An organic radical with 15 nuclei, in a field

An electron spin 1/2 has H = 80 Sᶻ + Σ A S·I (model values, MHz) with 2 × ¹⁹F (I = 1/2, A = 60), 4 × ¹⁹F (I = 1/2, A = 15), 4 × ¹³C (I = 1/2, A = 8), 3 × ¹³C (I = 1/2, A = 5), 1 × ¹⁴N (I = 1, A = −30) and 1 × ¹³C (I = 1/2, A = −50). Bound the lowest energy E at M = Sᶻ + Σ Iᶻ = −7/2, −1/2 and 9/2.

Bounds are rounded outwards (lower ones down, upper ones up), and the pieces' minima and the coefficients in Hψ/ψ are rounded down. Gains and percentages come from the printed bounds.

A star of bonds has no sign problem, so by Perron–Frobenius each group's total spin K is maximal in the lowest state, K = (1, 2, 2, 3/2, 1, 1/2). Give each a piece A S·K + βSᶻ − μm, with m = Sᶻ + Kᶻ. These sum to H − μM if Σβ = 80 + 5μ, and then E ≥ μM + the sum of their minima. Their lower Breit–Rabi levels are −A/4 − μm − ½√(A²(K+½)² + 2Aβm + β²), or AK/2 ± β/2 − μm in the stretched states m = ±(K+½). With μ = 0, β = (61, 10, 5, 4, 0, 0) gives E ≥ −77.212 − 25.865 − 13.673 − 7.495 − 15.000 − 12.500 = −151.745 at every M.

Barta's bound is E ≥ min Hψ/ψ for any ψ > 0, with the off-diagonal elements made negative. View a group as 2K qubits with n up, and take ψ = Π zⁿ. To the diagonal energy, flip-flops add −Σ|A|z(2K − n)/2 with the electron up, and −Σ|A|n/(2z) with it down.

M = −7/2. The basis state Sᶻ = −1/2, Kᶻ = (1, 1, −2, −3/2, −1, −1/2) gives E ≤ −(80 + 60×1 + 15×1 − 8×2 − 5×3/2 + 30×1 + 50×1/2)/2 = −93.25. With μ = −6 the minima are:
  A = 60, β = 18.3, at m = −1/2: −15 − 3 − ½√(90² − 1098 + 18.3²) ≥ −60.828
  A = 15, β = 29.4, at m = −3/2: −3.75 − 9 − ½√(37.5² − 1323 + 29.4²) ≥ −28.142
  A = 8, β = 20.8, at m = −3/2: −2 − 9 − ½√(20² − 499.2 + 20.8²) ≥ −20.131
  A = 5, β = 6.9, at m = −2 (stretched): 3.75 − 3.45 − 12 ≥ −11.700
  A = −30, β = −14.6, at m = −1/2: 7.5 − 3 − ½√(45² − 438 + 14.6²) ≥ −16.715
  A = −50, β = −10.8, at m = −1 (stretched): −12.5 + 5.4 − 6 ≥ −13.100
So E ≥ −60.828 − 28.142 − 20.131 − 11.700 − 16.715 − 13.100 + 21 = −129.616. With z = (1.3, 1.1, 0.38, 0.21, 1, 1), Hψ/ψ is at least:
  electron up, Σn = 4: −162.905 + 69n₁ + 15.75n₂ + 5.52n₃ + 3.025n₄, least at (0, 0, 0, 1, 2, 1): −159.88
  electron down, Σn = 5: −10.75 − 53.077n₁ − 14.319n₂ − 14.527n₃ − 14.405n₄, least at (2, 0, 3, 0, 0, 0): −160.485
So E ≥ −160.485 by Barta. Diagonalizing 240 states certifies [−110.58, −110.57], with ⟨Kᶻ⟩ ≈ (0.70, 0.45, −1.58, −1.42, −0.88, −0.42).

M = −1/2. The basis state Sᶻ = −1/2, Kᶻ = (1, 2, 0, −3/2, −1, −1/2) gives E ≤ −(80 + 60×1 + 15×2 − 5×3/2 + 30×1 + 50×1/2)/2 = −108.75. With μ = −3 the minima are:
  A = 60, β = 30.6, at m = 1/2: −15 + 1.5 − ½√(90² + 1836 + 30.6²) ≥ −65.636
  A = 15, β = 18.8, at m = 1/2: −3.75 + 1.5 − ½√(37.5² + 282 + 18.8²) ≥ −24.843
  A = 8, β = 18.1, at m = −1/2: −2 − 1.5 − ½√(20² − 144.8 + 18.1²) ≥ −15.571
  A = 5, β = 11.2, at m = −1: −1.25 − 3 − ½√(10² − 112 + 11.2²) ≥ −9.576
  A = −30, β = −8, at m = −3/2 (stretched): −15 + 4 − 4.5 ≥ −15.500
  A = −50, β = −5.7, at m = 0: 12.5 − ½√(50² + 5.7²) ≥ −12.662
So E ≥ −65.636 − 24.843 − 15.571 − 9.576 − 15.500 − 12.662 + 1.5 = −142.288. With z = (1.45, 1.45, 1.18, 1, 1, 1), Hψ/ψ is at least:
  electron up, Σn = 7: −201.13 + 73.5n₁ + 18.375n₂ + 8.72n₃ + 5n₄, least at (0, 0, 1, 3, 2, 1): −177.41
  electron down, Σn = 8: −10.75 − 50.69n₁ − 12.673n₂ − 7.39n₃ − 5n₄, least at (2, 4, 2, 0, 0, 0): −177.602
So E ≥ −177.602 by Barta. Diagonalizing 512 states certifies [−122.32, −122.31], with ⟨Kᶻ⟩ ≈ (0.83, 1.59, 0.11, −1.26, −0.92, −0.45).

M = 9/2. The basis state Sᶻ = −1/2, Kᶻ = (1, 2, 2, 3/2, −1, −1/2) gives E ≤ −(80 + 60×1 + 15×2 + 8×2 + 5×3/2 + 30×1 + 50×1/2)/2 = −124.25. With μ = 0 the minima are:
  A = 60, β = 61, at m = 1/2: −15 − ½√(90² + 3660 + 61²) ≥ −77.212
  A = 15, β = 10, at m = 3/2: −3.75 − ½√(37.5² + 450 + 10²) ≥ −25.865
  A = 8, β = 5, at m = 3/2: −2 − ½√(20² + 120 + 5²) ≥ −13.673
  A = 5, β = 4, at m = 1: −1.25 − ½√(10² + 40 + 4²) ≥ −7.495
  A = −30, β = 0, at m = −3/2 (stretched): −15 + 0 ≥ −15.000
  A = −50, β = 0, at m = −1 (stretched): −12.5 + 0 ≥ −12.500
So E ≥ −77.212 − 25.865 − 13.673 − 7.495 − 15.000 − 12.500 = −151.745. With z = (1.9, 3.1, 6.7, 11, 1, 1), Hψ/ψ is at least:
  electron up, Σn = 12: −440.95 + 87n₁ + 30.75n₂ + 30.8n₃ + 30n₄, least at (0, 4, 2, 3, 2, 1): −166.35
  electron down, Σn = 13: −10.75 − 45.79n₁ − 9.92n₂ − 4.598n₃ − 2.728n₄, least at (2, 4, 4, 3, 0, 0): −168.586
So E ≥ −168.586 by Barta. Diagonalizing 140 states certifies [−134.6153, −134.6152], with ⟨Kᶻ⟩ ≈ (0.93, 1.98, 1.99, 1.50, −0.97, −0.48).

Each bound's distance from the upper end of E's enclosure, relative to that end's gain below the basis state. The last two bounds optimize a log ψ that is quadratic in the n's:
M | gain | pieces | Barta | quadratic, lower | quadratic, upper
−7/2 | 17.32 | 110% | 288% | −113.86 (19%) | −110.35 (1.3%)
−1/2 | 13.56 | 147% | 408% | −125.77 (26%) | −122.10 (1.5%)
9/2 | 10.3652 | 165% | 328% | −134.83 (2.1%) | −134.6092 (0.058%)